Bottom of the lowest band, from local energies, in a body-centred tetragonal lattice with space group I4₁/amd

A particle in the infinite continuum has H = −∇² + V, where

V = 0.4 C₁
C₁ = cos x cos z − sin y sin z

The coordinates are the phases bᵢ·r of the conventional cell's reciprocal basis, so ∇² = ∂x² + ∂y² + 1.5∂z², with energies in units of ħ²b₁²/2m. Reciprocal vectors G = (h, j, l) have integer entries with h + j + l even, and |G|² = h² + j² + 1.5l². Bound the least energy E₀, which is measured from V's mean.

Bounds are rounded outwards (lower ones down, upper ones up). Percentages come from the printed numbers.

Term by term V ≥ −(0.4×2) = −0.8, and subdividing the cell proves V ≥ v = −0.566. To improve on E₀ ≥ −0.566, write H = (∇ + ∇S)†·(∇ + ∇S) + ε, with S real and periodic. Here ε = V + ∇²S − |∇S|² is the local energy of exp(−S). The first term is nonnegative and annihilates exp(−S), so min ε ≤ E₀ ≤ max ε (Barta).

Build S from C₁. Each symmetrized wave C below has −∇²C = tC, so its coefficient in ∇Cᵢ·∇Cⱼ is that in CᵢCⱼ times (tᵢ + tⱼ − t)/2.

wave | t | size at most
C₁ | 2.5 | 2
C₂ = cos 2x − cos 2y | 4 | 2
C₃ = cos x sin y sin 2z | 8 | 1
C₄ = cos 2x cos 2z + cos 2y cos 2z | 10 | 2

C₁² = 1/2 + (1/4) C₂ − C₃ + (1/4) C₄, so |∇C₁|² = 5/4 + (1/8) C₂ + (3/2) C₃ − (5/8) C₄

For S = s₁C₁, ε has mean −1.25 s₁², and its terms include C₁ times 0.4 − 2.5 s₁.

The coefficient 0.16 would make ∇²S cancel V. Taking just that, S = 0.16 C₁ gives
ε = −0.032 − 0.0032 C₂ − 0.0384 C₃ + 0.016 C₄.
The waves add up to at most 0.07680 in size, so E₀ ≥ −0.1088.

Tuned for the true minimum, S = 0.15 C₁ gives
ε = −0.028125 + 0.025 C₁ − 0.0028125 C₂ − 0.03375 C₃ + 0.0140625 C₄.
Subdivision proves −0.0722 ≤ ε ≤ 0.036 everywhere.

Since min ε is concave in S, it can be maximized numerically, and then proved by subdivision. The listed waves join S in order of their terms' sizes in the last ε above. The shortfall is measured from the upper end of −0.03173622 ≤ E₀ ≤ −0.03173620, which Ritz's method and a Schur complement give in 778 fully symmetric functions (the ground state is positive, so it has that symmetry).

waves in S | rounded coefficient of C₁ | E₀ ≥ | relative shortfall | time
C₁ | 0.15 | −0.0722 | 128% | 58 ms
+ C₃, C₄ | 0.16 | −0.0411 | 30% | 73 ms
+ C₂ | 0.16 | −0.0341 | 7.4% | 0.98 s
+ 4 more from the previous row's ε | 0.16 | −0.03190 | 0.52% | 0.7 s
+ 8 more from the previous row's ε | 0.16 | −0.0317459 | 0.031% | 0.8 s
+ 16 more from the previous row's ε | 0.16 | −0.03173678 | 0.0018% | 1.3 s

Add one wave to C₁ and optimize again. C₂ with a rounded coefficient of −0.0042 gives E₀ ≥ −0.0607 (removing 28% of the shortfall) and C₃ with −0.0032 gives −0.0612 (27%). C₄ removes little or nothing.

Second-order perturbation theory gives −0.4²×(1/2)/2.5 ≈ −0.03200, which is provably too low, by about 0.83% of |E₀|.